Sums of squares for the gap of a 5-state chain with a matrix-product ground state

On an infinite chain with the states |0⟩, |1⟩, |2⟩, |3⟩, |4⟩, Ω has amplitudes ⋯A(s₁)A(s₂)⋯, where
A(0) = [[0,0,2], [0,0,0], [0,2,0]]
A(1) = [[0,0,0], [1,0,0], [0,1,0]]
A(2) = [[0,1,0], [0,0,−1], [−2,0,0]]
A(3) = [[0,3,0], [0,0,0], [1,0,0]]
A(4) = [[1,0,0], [0,1,0], [0,0,−2]]
In H = Σhᵢ, each h projects 2 adjacent sites on the kernel of their density matrix in Ω. Bound the bulk gap Δ.

All bounds are rounded outwards (lower ones down, upper ones up). The percentage width comes from the printed bounds, as does the percentage after “at least”, which is rounded down.

The entries of A(s₁)A(s₂) give the 2-site states that occur in Ω:
(1,1): −4|02⟩ + 2|03⟩ + |21⟩ + 3|31⟩ + |44⟩
(1,2): 4|00⟩ + 2|01⟩ + |24⟩ + 3|34⟩ + |42⟩ + 3|43⟩
(1,3): −4|04⟩ − |22⟩ − 3|32⟩ + 2|40⟩
(2,1): |14⟩ + 2|22⟩ − |23⟩ + |41⟩
(2,2): |12⟩ + 3|13⟩ − 2|20⟩ − |21⟩ + |44⟩
(2,3): 2|10⟩ + 2|24⟩ − |42⟩
(3,1): 2|01⟩ + |11⟩ − 2|24⟩ + |34⟩ + 4|42⟩ − 2|43⟩
(3,2): 2|04⟩ + |14⟩ − 2|22⟩ − 6|23⟩ + |32⟩ + 3|33⟩ − 4|40⟩ − 2|41⟩
(3,3): −2|02⟩ − |12⟩ − 4|20⟩ + 2|30⟩ + 4|44⟩
They span 9 of 25 dimensions. Products of length 2 span all 3×3 matrices and 3 sites have exactly 9 zero-energy states. So on any longer stretch those differ only by their end indices, and Ω is the infinite chain's only one. The range of h, split into the parts P that it does not mix, is the orthogonal complement, spanned by these vectors:
P₁: |00⟩ + |10⟩ − |11⟩ − |24⟩ − |34⟩; |01⟩ − |10⟩ + |11⟩ + |24⟩ − |34⟩; 2|00⟩ − |01⟩ + |11⟩ − |34⟩ − |43⟩; |01⟩ − |10⟩ − 2|11⟩ + |24⟩ − |43⟩; |00⟩ + |01⟩ + 2|11⟩ − |24⟩ − 2|42⟩ − |43⟩
P₂: |20⟩ − |21⟩ + |44⟩; |02⟩ + |03⟩ + |21⟩ − |30⟩ + |44⟩; |02⟩ + 2|03⟩ + |30⟩; |02⟩ + |03⟩ − |13⟩ − |20⟩ − |21⟩ − |30⟩ + |31⟩; |02⟩ − |03⟩ + |30⟩ + 2|31⟩; |02⟩ + 2|12⟩ − |13⟩ + |31⟩ + |44⟩
P₃: |14⟩ − |33⟩ − |41⟩; |22⟩ + |23⟩ − |32⟩ + |33⟩ − |40⟩ − |41⟩; |04⟩ + |14⟩ + |33⟩ + 2|40⟩ − |41⟩; |04⟩ + 2|14⟩ − |22⟩ + |23⟩ − |32⟩ + |33⟩ + |41⟩; 2|04⟩ − |14⟩ − |23⟩ − 2|32⟩ − |33⟩ + |40⟩

The transfer map E(X) = ΣA(s)XA(s)ᵀ is [[1,10,4], [1,1,1], [5,5,4]] on X₁₁,X₂₂,X₃₃ and [[1,−1,0], [1,−2,2], [1,4,−2]] on X₁₂,X₂₃,X₃₁ (likewise transposed). From (x − 9)(x² + 3x + 1)(x³ + 3x² − 7x + 8)² = 0 its top eigenvalue is λ = 9, with left eigenvector L = diag(5, 10, 6) and right R = diag(7, 2, 9). The next in modulus is −4.80, so the correlation length is 1.59.

One site has density matrix [[228,24,0,0,0], [24,82,0,0,0], [0,0,268,−54,0], [0,0,−54,132,0], [0,0,0,0,271]]/981. A single mode Σₓe^(ikx)(Oₓ − ⟨O⟩)Ω is orthogonal to Ω, so Δ is at most its energy f/S, where f and S are the Fourier sums over all x of ⟨O₀†HOₓ⟩ and of the connected Cₓ = ⟨O₀†Oₓ⟩. Cₓ and S come from unrounded values. The 9 best distinct bounds from the |s⟩⟨t|, with k the best multiple of π/2 or π/3 for each O:
O | ⟨O⟩ | C₀, C₁, C₂ | f | k | S | Δ ≤
|0⟩⟨0| | 76/327 | 0.178, −0.0359, 0.0126 | 0.2212 − 0.01402 cos k | π | 0.2861 | 0.823
|0⟩⟨4| | 0 | 271/981, −152/2943, 0.0352 | 0.3025 − 0.004147 cos k | π | 0.5278 | 0.581
|2⟩⟨0| | 0 | 76/327, 16/327, 0.00418 | 0.2261 + 0.01133 cos k | 0 | 0.3376 | 0.704
|2⟩⟨1| | 0 | 82/981, −20/8829, 16/2943 | 0.08526 + 0.003680 cos k | π | 0.1127 | 0.724
|2⟩⟨3| | −6/109 | 0.132, −0.0112, 0.00301 | 0.1404 − 0.003860 cos k | π | 584/3597 | 0.889
|2⟩⟨4| | 0 | 271/981, −506/8829, 332/8829 | 0.249 + 0.0157 cos k | π | 0.551 | 0.424
|3⟩⟨0| | 0 | 76/327, 0, 80/8829 | 0.246 + 0.00296 cos k | π | 0.269 | 0.904
|4⟩⟨0| | 0 | 76/327, −152/2943, 0.0352 | 0.266 − 0.0206 cos k | π | 0.484 | 0.593
|4⟩⟨2| | 0 | 268/981, −506/8829, 332/8829 | 0.328 − 0.0254 cos k | π | 0.547 | 0.647
Optimizing a plane wave of one tensor B that replaces the A's on 1, 2, 3 sites (36, 180, 900 parameters, 6 s) gives Δ ≤ 0.0987, 0.0877, 0.0868 at k = π.

Lower bounds. Let εₘ be the least nonzero level of m consecutive terms with open ends. Terms more than 1 apart commute, so their products are ≥ 0, and ‖h‖ ≤ 1. Squaring the block and adding its translates, as Knabe did, then gives Δ ≥ (mεₘ − 1)/(m − 1), which no length below makes positive. More flexibly, a semidefinite program makes Σᵢⱼhᵢhⱼ/(m − |i − j|) − γΣhᵢ/m + Y⊗1 − 1⊗Y ≥ 0 on the block, where Y acts on the excited states of m − 1 terms, within each class of strings that they connect. Over all translates Y cancels and only distant products are missing, so H² ≥ γH and Δ ≥ γ.
m | largest matrix | εₘ ≥ | unknowns in Y | γ | seconds
2 | 42 | 0.1662 | 51 | fails (≈ −0.41) | 0.06
3 | 209 | 0.1497 | 2301 | 0.0600 | 7

What mattered at m = 3. Each version of that inequality is limited by a worst block state (uncertified), whose products at distance 0, 1, … add up to about the best γ, in units of its energy. With Y = 0 it has 15, 52, 33% of its energy on successive terms, whereas Y forces equal shares.
version | % of its energy in the leading parts of h | products by distance | γ
Y = 0 | P₂: 41, P₃: 34, P₁: 25 | 1.000, −1.286, 0.046 | none
no products beyond distance 1 | P₂: 42, P₃: 30, P₁: 28 | 1.000, −1.138 | none
full | P₂: 38, P₃: 32, P₁: 30 | 1.0000, −0.9985, 0.0585 | 0.0600
The best trial state puts 30, 39, 31% of its energy in P₁, P₂, P₃.

So 0.0600 ≤ Δ ≤ 0.0868, a width of 31% of the upper bound. The level ε₃ exceeds Δ by at least 72%. A ring of 6 sites has gap 0.0841 (uncertified).